Size consistency of a 2-RDM bound: the π electrons of formaldonitrone with its C–N bond stretched to 1.70 Å, far from one N–N π bond and one lone pair of trans-diazene

A. Formaldonitrone (CH₃NO, SMILES C=[NH+][O-]), with its C–N bond stretched from 1.29 to 1.70 Å. Bond lengths in Å: N–O 1.24. We keep 4 electrons in 3 atom-centred combinations of RHF/cc-pVDZ orbitals, and freeze the other 20. They are 1 = p(C), 2 = p(N), 3 = p(O).

B. trans-diazene (H₂N₂, SMILES [H]/N=N/[H], with its heavy atoms numbered from the left). Bond lengths in Å: N2–N3 1.23. We keep 4 electrons in 3 localized RHF/def2-SVP orbitals, and freeze the other 12. Filled in the mean field: 4 = sp(N3), 5 = π(N2–N3). Empty: 6 = π*(N2–N3).

H = Σ h_pq E_pq + ½ Σ (pq|rs)(E_pq E_rs − δ_qr E_ps), where E_pq = a_p†a_q + b_p†b_q, and a and b annihilate up and down electrons. Our bounds are for this finite model, defined by these rounded integrals, with h_pq = h_qp, (pq|rs) = (qp|rs) = (rs|pq) and all others zero. All energies are in millihartree.
h11 = −1155, h22 = −1616, h33 = −1605, h44 = −2269, h55 = −1945, h66 = −1678, h12 = −51, h13 = 3, h23 = −144, h56 = 274
(11|11) = 547, (11|22) = 286, (11|33) = 194, (22|22) = 725, (22|33) = 374, (33|33) = 794, (44|44) = 775, (44|55) = 466, (44|66) = 505, (55|55) = 528, (55|66) = 542, (66|66) = 584
(12|12) = 4, (13|13) = 1, (23|23) = 5, (45|45) = 33, (46|46) = 47, (56|56) = 172
(11|12) = −8, (11|13) = 9, (11|23) = −4, (22|12) = −20, (22|13) = 1, (22|23) = −5, (33|12) = −9, (33|13) = 6, (33|23) = −5, (44|56) = −156
(12|13) = −1, (13|23) = −1, (45|46) = −38

A and B are so far apart that they don't interact, but we treat them as one system, with one electron removed, so N = 7. Does the error of a lower bound add over the two, and how cheaply can we bound the energy E of the lowest doublet to within 0.4, using no density matrix that covers a whole molecule? The variational 2-RDM (two-electron reduced density matrix) lower bound, or bootstrap, is a semidefinite program. Its unknowns are the one- and two-body moments (expectation values), and it minimizes ⟨H⟩ under conditions that the true state meets. The moments that it finds, the minimizer, need not be those of any state. They can be taken real, and averaged over spin rotations, the changes of orbitals' signs that leave H unchanged and a common phase of A's orbitals. For an open shell, averaging over rotations makes the program smaller but the bound weaker. We start with the sum rules ⟨N⟩ = 7, ⟨E_pq N⟩ = 7⟨E_pq⟩ and ⟨S²⟩ = ¾, and with ⟨O†O⟩ ≥ 0 for every O that removes two electrons (the P condition), adds two (Q) or moves one (G). At each step we try further conditions, going on to larger ones, up to a limit, if none gains much. We shortlist them by their results, and from that list keep the cheapest that meets the target, or else the cheapest that gains at least three quarters as much as the best.

For orbital 1, say, α1 = a1†a1, β1 = b1†b1, α1′ = 1 − α1, n1 = E11, m1 = 2 − n1, q1 = n1 − 1, S1 is its spin, and s1 projects on single occupation. A configuration lists the number of electrons in each orbital. The upper bound comes from a trial state, here the lowest doublet eigenvector, at −9077.099. Its main configurations, with their weights rounded down, are 111220 66.3%, 102220 11.8%, 120220 8.0%, 021220 5.8%, 111202 3.3%, 012220 2.3%. Numbers are computed in floating point unless they are called proved. Proved bounds are rounded outwards. Unproved energies and gains can be off by 1 in their last digit, as we round them so that they add up. Working uses the printed numbers, an expectation value given without working uses the unrounded moments, and a 0 may be a small number rounded.

The best way to share the electrons is A with 3 electrons and spin ½, at −3709.609, and B with 4 electrons and spin 0, at −5367.490. On each alone, P, Q and G leave gaps of 1.644 and 0.000, which add up to 1.644. H has no terms that link A and B, so equally good minimizers can differ in the moments that do, and a difference or violation there may cost no energy.

Step 1. P, Q and G give −9093.595, which leaves a gap of 16.496. We show a few of the moments, rounded, in units of 10⁻³. We mostly pick ones that differ a lot from the trial state's, or that a test below depends on.
moment | meaning | trial state | minimizer
m4 | holes in sp(N3) of B | 3 | 74
q2 | excess electrons in p(N) of A | 17 | 87
m4n6 | holes in sp(N3) of B times electrons in π*(N2–N3) of B | 5 | 64
m5n6 | holes in π(N2–N3) of B times electrons in π*(N2–N3) of B | 193 | 235
S1·S2 | spin correlation of p(C) of A and p(N) of A | −112 | −265
S4·S6 | spin correlation of sp(N3) of B and π*(N2–N3) of B | 0 | 5
E21 | an electron from p(C) of A to p(N) of A | 305 | 404
Against the trial state, the minimizer changes the terms of H that move no electrons by −15.08. Among the others, it saves most on moving an electron from p(C) of A to p(N) of A (−16.26), then an electron from π(N2–N3) of B to π*(N2–N3) of B (−5.64).

From the trial state to the minimizer, A's mean number of electrons goes 3.0000 → 3.1448, its variance 0.0000 → 0.0124 and its squared spin 0.7500 → 0.5472. A's energy changes by −67.771, and B's by +51.275.

At each step we separately build a bound on each molecule's own energy, and may reserve a numbered test for one of them, even if other kinds of test promise more. To find the other numbered tests, we scan thousands of simple inequalities at the minimizer, and pick a few that it breaks, favouring short ones with a large estimated gain.

Erdahl's T1 condition is ⟨O†O + OO†⟩ ≥ 0 for any sum O of products of three annihilators. The three-body terms cancel.
(1) This tests the spins and occupations of molecule B with the T1 operators u = a4b5a6 and v = b4a5a6, writing (u,v) for ⟨u†v + vu†⟩.
(u,u) = ⟨α4β5α6 + α4′β5′α6′⟩ = ⟨α6 + α4′β5′ − α4′α6 − β5′α6⟩ = 59 + 3 − 14 − 59 = −11, which is already impossible
(v,v) = ⟨β4α5α6 + β4′α5′α6′⟩ = ⟨α6 + β4′α5′ − β4′α6 − α5′α6⟩ = 59 + 3 − 18 − 59 = −15, which is already impossible
(u,v) = ⟨−a4†b5†b4a5⟩ = −3
For O = u + v, (O,O) = −11 + (−15) + 2(−3) = −32, which is impossible. The trial state gives 0.

(2) The spin of sp(N3) of B can couple to π*(N2–N3) of B only while that holds one electron, and S4·S6 is −¾ in a singlet and ¼ in a triplet. So S4·S6 ≤ ¼ s6.
⟨¼ s6 − S4·S6⟩ = ¼(2) − 5 = −4.5, which is impossible. The trial state gives 0.

(3) Let F be the part of H on molecule A.
Diagonalizing it for each number of electrons and spin that can occur there, and rounding down to eighths, shows that F is at least: (0, 0) 0, (1, ½) −1756.625, (2, 0) −3015.875, (2, 1) −2867.25, (3, ½) −3709.625, (3, 3/2) −3532, (4, 0) −3999.625, (4, 1) −3935.875, (5, ½) −3864, (6, 0) −3290.
With X = n1 + n2 + n3 − 3, it follows that F ≥ L = −3709.625 − 290 X. This is a subsystem constraint.
As plain numbers, the minimizer has ⟨F⟩ = −3777.38 and ⟨X⟩ = 0.1448, so ⟨F − L⟩ = −3777.38 + 3709.625 + 290(0.1448) ≈ −25.76, which is impossible. The trial state gives 0.02.

T2 is like T1, but for products of a creator followed by two annihilators. Braces limit O to some orbitals. Three sets in braces give the orbitals for each of O's three factors. Doublet or quartet limits O to that spin. We can ask that a few orbitals have a positive reduced density matrix, with only the electron numbers and spins that the other orbitals can complete. Its higher moments are new unknowns, shared with any other condition on those orbitals.
A condition's cost is its number of Lagrange multipliers: one for an equation or inequality, and r(r + 1)/2 for each spin block with r rows, which makes 2034 for P, Q and G. Its least eigenvalue is that of its matrix at the current minimizer, in the moments' units, with a row for each distinct product of operators. Its gain is the rise in the bound when we add it and solve again. A density matrix has a row for each allowed state. Higher moments are chosen to make the least eigenvalue as large as possible, even where kept conditions share them.
We usually include T1 or T2 on one whole molecule, drawn at random. To search for good orbitals for another condition, we estimate the gains of many choices, solve with up to three of the most promising, and list the best. Other candidates may just take the orbitals of a numbered test. In all we solve with 18 conditions, and list 11.
condition | cost | least eigenvalue | gain
(3) alone | 1 | – | 16.077
(1) alone | 1 | – | 7.955
density matrix of {4,6} | 15 | −2.5 | 0.159
(2) for every choice of orbitals | 30 | – | 0.174
T1 on {4,5,6} | 37 | −21 | 11.392
T1 on {1,2,3} | 37 | −39 | 14.170
T2 on {4,6} | 39 | −6.4 | 0.149
quartet T2 on {1,2,3} | 45 | −34 | 3.965
(1) for every choice of orbitals | 60 | – | 8.055
density matrix of {3,5,6} | 104 | −0.58 | 1.327
doublet T2 on {1,3}†{1,2,3}{1,2,3} | 171 | −31 | 1.476
We keep (3) alone, and the gap falls to 0.419.

Step 2. The unit is now 10⁻⁴.
moment | meaning | trial state | minimizer
s2 | p(N) of A singly occupied | 7238 | 7547
m4n6 | holes in sp(N3) of B times electrons in π*(N2–N3) of B | 54 | 117
S1·S2 | spin correlation of p(C) of A and p(N) of A | −1122 | −1623
S1·S3 | spin correlation of p(C) of A and p(O) of A | 917 | 1122
E21 | an electron from p(C) of A to p(N) of A | 3048 | 3230

A's mean number of electrons goes 3.0000 → 3.0107, its variance 0.0000 → 0.0005 and its squared spin 0.7500 → 0.7303. A's energy changes by −3.127, and B's by +2.708.

(4) X = q1 + q2 + q3, the electrons in molecule A less 3, takes integer values, so X² ≥ X.
⟨X⟩ = ⟨q1 + q2 + q3⟩ = −856 + 311 + 653 = 108
⟨X²⟩ = ⟨3 − s1 − s2 − s3 + 2 q1q2 + 2 q1q3 + 2 q2q3⟩ = 30000 − 9017 − 7547 − 7917 + 2(−680) + 2(−304) + 2(−1772) = 7
⟨½X(X − 1)⟩ = ½(7) − ½(108) = −50.5, which is impossible. The trial state gives 0.

(5) X = α4′ + β5′ − α6 takes integer values, so X(X − 1) ≥ 0.
⟨½X(X − 1)⟩ = ⟨α6 + α4′β5′ − α4′α6 − β5′α6⟩ = 502 + 6 − 29 − 496 = −17, which is impossible. The trial state gives 0.1.

We solve with 19 conditions, and list 11.
condition | cost | least eigenvalue | gain
(4) alone | 1 | – | 0.400
(5) alone | 1 | – | 0.260
density matrix of {5,6} | 15 | −4.0 | 0.188
(4) for every choice of orbitals | 20 | – | 0.400
T1 on {1,2,3} | 37 | −106 | 0.000
T2 on {5,6} | 39 | −9.3 | 0.150
(5) for every choice of orbitals | 60 | – | 0.315
T1 on {2,4,5,6} | 220 | −27 | 0.403
doublet T2 on {4,5,6}†{4,5}{4,5,6} | 300 | −15 | 0.215
quartet T2 on {3,4,5,6} | 300 | −6.5 | 0.083
T2 on {1,2,3} | 423 | −133 | 0.000
The last addition has cut the gain of T1 on {1,2,3} from 14.170 to 0.000. We keep (4) alone, and the gap falls to 0.019.

In place of our additions, the density matrices of {1,2,3} and {4,5,6} would treat each molecule exactly, cost 208 and leave 0.000. Since H conserves A's number of electrons, we could also fix it with further sum rules, and take the least of the bounds for all possible numbers. For those nearest the trial state's, P, Q and G alone then give −8145.825 for 2, −9078.985 for 3 and −8827.396 for 4.

T2′ extends T2 by letting each of its two squares add its own single annihilators, on any of the same orbitals, to O.
Our two additions cost 2, and meet the target. Leaving out each addition in turn would lose 2.938 and 0.400. For comparison, P, Q and G would leave 0.000 with all of T1 at a cost of 2695, or 0.982 with all of T2′ at a cost of 30201.

For the member of the multiplet with Sz = S, which S₊ annihilates, instead of the average over rotations, P, Q and G alone would cost 5772 and leave an energy gap of 6.290.

For the conditions that we kept, the Lagrange multipliers write H as a constant plus terms with nonnegative expectation values (a sum-of-squares certificate, too long to print). Rounding them and the trial state, checking in exact arithmetic and rounding the result outwards proves −9077.119 ≤ E ≤ −9077.098.
Evaluating the certificate in the trial state shows where the remaining gap is, rounded so as to add up: 0.003 in P and 0.016 in (3). The other conditions have under 0.001 each.